Where Temple's bound loses for ¹A₁, ³B₂ and ¹B₂ in B₃¹³⁺ (isosceles triangle with apex angle 120°, R = 0.4 bohr)

Two electrons move in the continuum around fixed nuclei: B(1) and B(3) are each a distance R from B(2), at an angle of 120°, where R = 0.4. In atomic units Ĥ = h₁ + h₂ + 1/r₁₂, with h = −∇²/2 − 5/r_B(1) − 5/r_B(2) − 5/r_B(3). Energies omit the nuclear repulsion, 2·25/0.4 + 25/0.693 ≈ 161.08. The point group is C2v, with B(1) at (0, 0.35, −0.07), B(2) at (0, 0, 0.13) and B(3) at (0, −0.35, −0.07). In each of the sectors ¹A₁ (totally symmetric), ³B₂ (transforming like y) and ¹B₂, the levels are E₀ ≤ E₁ ≤ …, with each multiplet counted once. How is a trial function's residual spread over kinetic energy, and what does weighting it gain?

Bounds are rounded outwards (lower ones and ρ down, upper ones up), and gaps and percentages come from the printed numbers. Gaps, w and w·m are rounded up, and shares of ‖r‖² down.

Certified lower bounds on the levels of h include −38.928 (1a₁), −29.328 (1b₂), −22.911 (2a₁) and −12.900 (2b₂). Their sums bound the levels of Ĥ, as the repulsion is positive. Bazley's projection, 1/r₁₂ ≥ (Q r₁₂ Q)⁻¹ with Q spanned by the pairs of 40 orbitals, restores part of it:

sector | some low configurations without repulsion | Bazley's E₀ ≥ | Bazley's E₁ ≥
¹A₁ | (1a₁)² −77.856, 1a₁ 2a₁ −61.839, (1b₂)² −58.656 | −74.874 | −59.199
³B₂ | 1a₁ 1b₂ −68.256, 1b₂ 2a₁ −52.239, 1a₁ 2b₂ −51.828 | −66.379 | −50.525
¹B₂ | 1a₁ 1b₂ −68.256, 1b₂ 2a₁ −52.239, 1a₁ 2b₂ −51.828 | −65.354 | −50.439

For a normalized ψ of K symmetrized correlated Gaussians, λ = ⟨Ĥ⟩ is an upper bound and r = (Ĥ − λ)ψ is the residual. If λ < ρ ≤ E₁, then (Ĥ − E₀)(Ĥ − ρ) ≥ 0, which gives Temple's E₀ ≥ λ − ‖r‖²/(ρ − λ). Even with half its kinetic energy, h is certified to stay above −53. So with T the electrons' kinetic energy and any s > 0, Ĥ + c ≥ (T + s)/2 for c = 106 + s/2. Dividing the product by Ĥ + c discounts the residual's short wavelengths, and gives the weighted bound E₀ ≥ λ − μ(ρ + c)/(ρ − λ) for a certified μ ≥ 2⟨r|(T + s)⁻¹|r⟩. Both norms are rounded up far enough to cover the rounding of λ.

Both norms come from m(t) = ⟨r|exp(−tT)|r⟩, in which kinetic energies above about 1/t are damped: ‖r‖² = m(0), and μ must be at least 2∫exp(−st)m(t)dt over t > 0. That integrand is convex, so trapezoids overestimate it, and any μ ≥ Σ w·m will do. The weight w is exp(−st) times the lengths of the intervals beside t, with 2/s for the unbounded one. Each sector's first table has m for several bases, and that sum for the largest, all rounded up. Its second compares some smaller bases' gaps with their error, estimated by the height δ of their λ above the best one.

¹A₁ has ρ = −59.2, s = 20 and c = 116:

t | m, K = 16 | m, K = 64 | m, K = 256 | w | w·m
0 | 132 | 27.0 | 4.38 | 2.00×10⁻⁷ | 8.76×10⁻⁷
2×10⁻⁷ | not computed | not computed | 0.279 | 1.00×10⁻⁶ | 2.79×10⁻⁷
1×10⁻⁶ | not computed | not computed | 0.0794 | 4.80×10⁻⁶ | 3.82×10⁻⁷
5×10⁻⁶ | not computed | 3.20 | 0.0261 | 1.90×10⁻⁵ | 4.96×10⁻⁷
2×10⁻⁵ | 53.8 | 1.38 | 0.0111 | 9.50×10⁻⁵ | 1.06×10⁻⁶
0.0001 | 20.5 | 0.414 | 0.00410 | 0.000480 | 1.97×10⁻⁶
0.0005 | 7.76 | 0.109 | 0.00139 | 0.00189 | 2.63×10⁻⁶
0.002 | 2.61 | 0.0310 | 0.000425 | 0.00913 | 3.89×10⁻⁶
0.01 | 0.385 | 0.00451 | 5.33×10⁻⁵ | 0.0393 | 2.10×10⁻⁶
0.05 | 0.0399 | 0.000354 | 2.97×10⁻⁶ | 0.0516 | 1.54×10⁻⁷

The sum is at most 1.39×10⁻⁵. With μ = 1.39×10⁻⁵ and λ = −74.6557599 the gap is 1.39×10⁻⁵·56.8/15.4557599 ≤ 0.0000511, against Temple's 4.38/15.4557599 ≤ 0.284. So E₀ ∈ [−74.6558110, −74.6557599].

K | λ | δ | ‖r‖² | μ | Temple gap/δ | weighted gap/δ
4 | −74.182 | 0.474 | 360 | 0.926 | 51 | 7.4
8 | −74.520 | 0.136 | 266 | 0.318 | 128 | 8.7
16 | −74.625 | 0.0308 | 132 | 0.0733 | 278 | 8.8
32 | −74.6515 | 0.00426 | 62.6 | 0.0112 | 951 | 9.7
64 | −74.65534 | 0.000420 | 27.0 | 0.00121 | 4159 | 11

³B₂ has ρ = −50.53, s = 20 and c = 116:

t | m, K = 16 | m, K = 64 | m, K = 256 | w | w·m
0 | 127 | 23.7 | 3.98 | 2.00×10⁻⁷ | 7.96×10⁻⁷
2×10⁻⁷ | not computed | not computed | 0.210 | 1.00×10⁻⁶ | 2.10×10⁻⁷
1×10⁻⁶ | not computed | not computed | 0.0606 | 4.80×10⁻⁶ | 2.91×10⁻⁷
5×10⁻⁶ | not computed | 2.24 | 0.0223 | 1.90×10⁻⁵ | 4.24×10⁻⁷
2×10⁻⁵ | 48.4 | 0.990 | 0.00984 | 9.50×10⁻⁵ | 9.35×10⁻⁷
0.0001 | 18.2 | 0.299 | 0.00374 | 0.000480 | 1.80×10⁻⁶
0.0005 | 6.31 | 0.0837 | 0.00142 | 0.00189 | 2.69×10⁻⁶
0.002 | 1.87 | 0.0270 | 0.000469 | 0.00913 | 4.29×10⁻⁶
0.01 | 0.328 | 0.00406 | 6.17×10⁻⁵ | 0.0393 | 2.43×10⁻⁶
0.05 | 0.0354 | 0.000302 | 3.06×10⁻⁶ | 0.0516 | 1.58×10⁻⁷

The sum is at most 1.41×10⁻⁵. With μ = 1.41×10⁻⁵ and λ = −66.3093208 the gap is 1.41×10⁻⁵·65.47/15.7793208 ≤ 0.0000586, against Temple's 3.98/15.7793208 ≤ 0.253. So E₀ ∈ [−66.3093794, −66.3093208].

K | λ | δ | ‖r‖² | μ | Temple gap/δ | weighted gap/δ
4 | −65.803 | 0.506 | 366 | 0.978 | 47 | 8.3
8 | −66.160 | 0.149 | 225 | 0.312 | 97 | 8.8
16 | −66.284 | 0.0253 | 127 | 0.0598 | 319 | 9.8
32 | −66.3058 | 0.00352 | 61.1 | 0.00926 | 1100 | 11
64 | −66.30897 | 0.000351 | 23.7 | 0.000980 | 4279 | 12

¹B₂ has ρ = −50.44, s = 20 and c = 116:

t | m, K = 16 | m, K = 64 | m, K = 256 | w | w·m
0 | 137 | 27.5 | 4.25 | 2.00×10⁻⁷ | 8.50×10⁻⁷
2×10⁻⁷ | not computed | not computed | 0.250 | 1.00×10⁻⁶ | 2.50×10⁻⁷
1×10⁻⁶ | not computed | not computed | 0.0855 | 4.80×10⁻⁶ | 4.11×10⁻⁷
5×10⁻⁶ | not computed | 3.49 | 0.0317 | 1.90×10⁻⁵ | 6.03×10⁻⁷
2×10⁻⁵ | 56.6 | 1.35 | 0.0133 | 9.50×10⁻⁵ | 1.27×10⁻⁶
0.0001 | 21.6 | 0.384 | 0.00489 | 0.000480 | 2.35×10⁻⁶
0.0005 | 7.66 | 0.117 | 0.00175 | 0.00189 | 3.31×10⁻⁶
0.002 | 2.53 | 0.0370 | 0.000539 | 0.00913 | 4.93×10⁻⁶
0.01 | 0.419 | 0.00560 | 7.51×10⁻⁵ | 0.0393 | 2.96×10⁻⁶
0.05 | 0.0418 | 0.000385 | 4.63×10⁻⁶ | 0.0516 | 2.39×10⁻⁷

The sum is at most 1.72×10⁻⁵. With μ = 1.72×10⁻⁵ and λ = −65.1029610 the gap is 1.72×10⁻⁵·65.56/14.6629610 ≤ 0.0000770, against Temple's 4.25/14.6629610 ≤ 0.290. So E₀ ∈ [−65.1030380, −65.1029610].

K | λ | δ | ‖r‖² | μ | Temple gap/δ | weighted gap/δ
4 | −64.568 | 0.535 | 373 | 1.04 | 49 | 9.0
8 | −64.949 | 0.154 | 261 | 0.327 | 117 | 9.6
16 | −65.070 | 0.0330 | 137 | 0.0748 | 284 | 10
32 | −65.0984 | 0.00456 | 69.0 | 0.0116 | 1032 | 11
64 | −65.10247 | 0.000491 | 27.5 | 0.00132 | 3820 | 12

At most 2.72 m(t) of ‖r‖² can lie at kinetic energies T < 1/t, so the rest lies higher. That share is shown for the largest basis, using a lower bound on its ‖r‖². The table also gives the factors by which the error and the two norms fall as K grows, and the enclosure's width relative to the ionization energy (the ion's ground energy, from a separate trial function, less this level's upper bound: −38.910 + 74.655 = 35.745 for ¹A₁, −38.910 + 66.309 = 27.399 for ³B₂, −38.910 + 65.102 = 26.192 for ¹B₂).

sector | share of ‖r‖² | K | δ falls by | μ by | ‖r‖² by | width | seconds for the largest basis
¹A₁ | 1 − 2.72·0.279/4.36 ≥ 82% at T > 5000000 | 16 → 64 | 73 | 61 | 4.9 | 0.00014% | 35
³B₂ | 1 − 2.72·0.210/3.97 ≥ 85% at T > 5000000 | 16 → 64 | 72 | 61 | 5.4 | 0.00021% | 37
¹B₂ | 1 − 2.72·0.250/4.23 ≥ 83% at T > 5000000 | 16 → 64 | 67 | 57 | 5.0 | 0.00029% | 33